Onsager's bound with moving nuclei: one of charge 6 and mass 1/2, with three of charge −1

In the 3D continuum and in atomic units, one particle of mass 1/2 and charge 6 and three of mass 1 and charge −1 interact by Coulomb forces alone. No exchange symmetry is imposed. Bound E, the bottom of the spectrum at zero total momentum.

Final and intermediate bounds are rounded outwards (lower ones down, upper ones up), with their coefficients rounded in the safe direction. Gaps come from the printed bounds.

1. Equal shares. Drop the repulsions, and let each particle split its kinetic energy equally among its attractive pairs. Each of the 3 pairs is a hydrogen atom, ak² − 6/r ≥ −36/(4a), where k is conjugate to r and a = 1/3 + 1/2 = 5/6. So E ≥ −108/(4·(5/6)) = −32.4.

2. Tuned shares. Write the momenta as Q for the positive particle and −Q/3 + vⱼ for the negative ones, where Σ vⱼ = 0. Let S′ = Σ vⱼ². The commutators of rᵢⱼ with −vⱼ and Q are 2/3 and 1 times the canonical one. The kinetic energy is S′/2 + 7Q²/6. Since (2/3)·0.646 + 427/750 = 1, k = −0.646vⱼ + (427/750)Q is conjugate to rᵢⱼ, and Σ k² ≤ 0.41732S′ + 0.97243Q². With a = 1.19, aΣ k² is at most the kinetic energy, term by term, so E ≥ −108/(4·1.19) = −2700/119 ≥ −22.69.

3. Onsager's argument. Split 1/r = w + s with s = δ/(e^(δr) − 1). At wavenumber cδ, w's Fourier transform is proportional to 1/c² − Σ 2n/(n² + c²)², which is positive (Mathieu). So Σ qᵢqⱼw ≥ 0 with i = j included, and w(0) = δ/2. The w terms of all pairs are at least −(36 + 3)δ/4. Of the s terms keep only the attractions, with the last step's a and Hulthén's ak² − 6s ≥ −(6 − aδ)²/(4a):
E ≥ −3(6 − 1.19δ)²/(4·1.19) − 39δ/4 ≥ −22.69 − 3δ/4 − 0.8925δ². No δ > 0 gains anything.

4. A trial state. Form an atom. In a product of e^(−ζr) about a nucleus, the recoil's cross terms vanish, and the reduced mass is 1/3. Each pair repels by 5ζ/8.
With three particles attached, the energy 9ζ²/2 − 18ζ + 15ζ/8 is −1849/128 at ζ = 43/24.
So E ≤ −1849/128 ≤ −14.44.

Result: −22.69 ≤ E ≤ −14.44. Relative to the trial state's total binding, 14.44, the gaps are 124% (equal shares) and 57.1% (tuned shares).

Second case. One particle of mass 1 and charge 6 and three of mass 1 and charge −1 interact by Coulomb forces alone.

1. Equal shares. Each of the 3 pairs is a hydrogen atom, ak² − 6/r ≥ −36/(4a), where k is conjugate to r and a = 1/6 + 1/2 = 2/3. So E ≥ −108/(4·(2/3)) = −40.5.

2. Tuned shares. The kinetic energy is S′/2 + 2Q²/3. Since (2/3)·0.75 + 0.5 = 1, k = −0.75vⱼ + 0.5Q is conjugate to rᵢⱼ, and Σ k² ≤ 0.5625S′ + 0.75Q². With a = 0.888, aΣ k² is at most the kinetic energy, term by term, so E ≥ −108/(4·0.888) = −1125/37 ≥ −30.41.

3. Onsager's argument. The w terms of all pairs are at least −(36 + 3)δ/4.
E ≥ −3(6 − 0.888δ)²/(4·0.888) − 39δ/4 ≥ −30.41 − 3δ/4 − 0.666δ². No δ > 0 gains anything.

4. A trial state. Form an atom. In a product of e^(−ζr) about a nucleus, the recoil's cross terms vanish, and the reduced mass is 1/2. Each pair repels by 5ζ/8.
With three particles attached, the energy 3ζ² − 18ζ + 15ζ/8 is −5547/256 at ζ = 43/16.
So E ≤ −5547/256 ≤ −21.66.

Result: −30.41 ≤ E ≤ −21.66. Relative to the trial state's total binding, 21.66, the gaps are 87.0% (equal shares) and 40.4% (tuned shares).

Third case. One particle of mass 4 and charge 6 and three of mass 1 and charge −1 interact by Coulomb forces alone.

1. Equal shares. Each of the 3 pairs is a hydrogen atom, ak² − 6/r ≥ −36/(4a), where k is conjugate to r and a = 1/24 + 1/2 = 13/24. So E ≥ −108/(4·(13/24)) = −648/13 ≥ −49.9.

2. Tuned shares. The kinetic energy is S′/2 + 7Q²/24. Since (2/3)·0.903 + 0.398 = 1, k = −0.903vⱼ + 0.398Q is conjugate to rᵢⱼ, and Σ k² ≤ 0.81541S′ + 0.47522Q². With a = 0.613, aΣ k² is at most the kinetic energy, term by term, so E ≥ −108/(4·0.613) = −27000/613 ≥ −44.1.

3. Onsager's argument. The w terms of all pairs are at least −(36 + 3)δ/4.
E ≥ −3(6 − 0.613δ)²/(4·0.613) − 39δ/4 ≥ −44.1 − 3δ/4 − 0.45975δ². No δ > 0 gains anything.

4. A trial state. Form an atom. In a product of e^(−ζr) about a nucleus, the recoil's cross terms vanish, and the reduced mass is 0.8. Each pair repels by 5ζ/8.
With three particles attached, the energy 15ζ²/8 − 18ζ + 15ζ/8 is −34.66875 at ζ = 4.3.
So E ≤ −34.66875 ≤ −34.6.

Result: −44.1 ≤ E ≤ −34.6. Relative to the trial state's total binding, 34.6, the gaps are 44.2% (equal shares) and 27.5% (tuned shares).

Fourth case. One particle of mass 10 and charge 6 and three of mass 1 and charge −1 interact by Coulomb forces alone.

1. Equal shares. Each of the 3 pairs is a hydrogen atom, ak² − 6/r ≥ −36/(4a), where k is conjugate to r and a = 1/60 + 1/2 = 31/60. So E ≥ −108/(4·(31/60)) = −1620/31 ≥ −52.3.

2. Tuned shares. The kinetic energy is S′/2 + 13Q²/60. Since (2/3)·0.955 + 109/300 = 1, k = −0.955vⱼ + (109/300)Q is conjugate to rᵢⱼ, and Σ k² ≤ 0.91203S′ + 0.39604Q². With a = 0.547, aΣ k² is at most the kinetic energy, term by term, so E ≥ −108/(4·0.547) = −27000/547 ≥ −49.4.

3. Onsager's argument. The w terms of all pairs are at least −(36 + 3)δ/4.
E ≥ −3(6 − 0.547δ)²/(4·0.547) − 39δ/4 ≥ −49.4 − 3δ/4 − 0.41025δ². No δ > 0 gains anything.

4. A trial state. Form an atom. In a product of e^(−ζr) about a nucleus, the recoil's cross terms vanish, and the reduced mass is 10/11. Each pair repels by 5ζ/8.
With three particles attached, the energy 1.65ζ² − 18ζ + 15ζ/8 is −27735/704 at ζ = 215/44.
So E ≤ −27735/704 ≤ −39.3.

Result: −49.4 ≤ E ≤ −39.3. Relative to the trial state's total binding, 39.3, the gaps are 33.1% (equal shares) and 25.7% (tuned shares).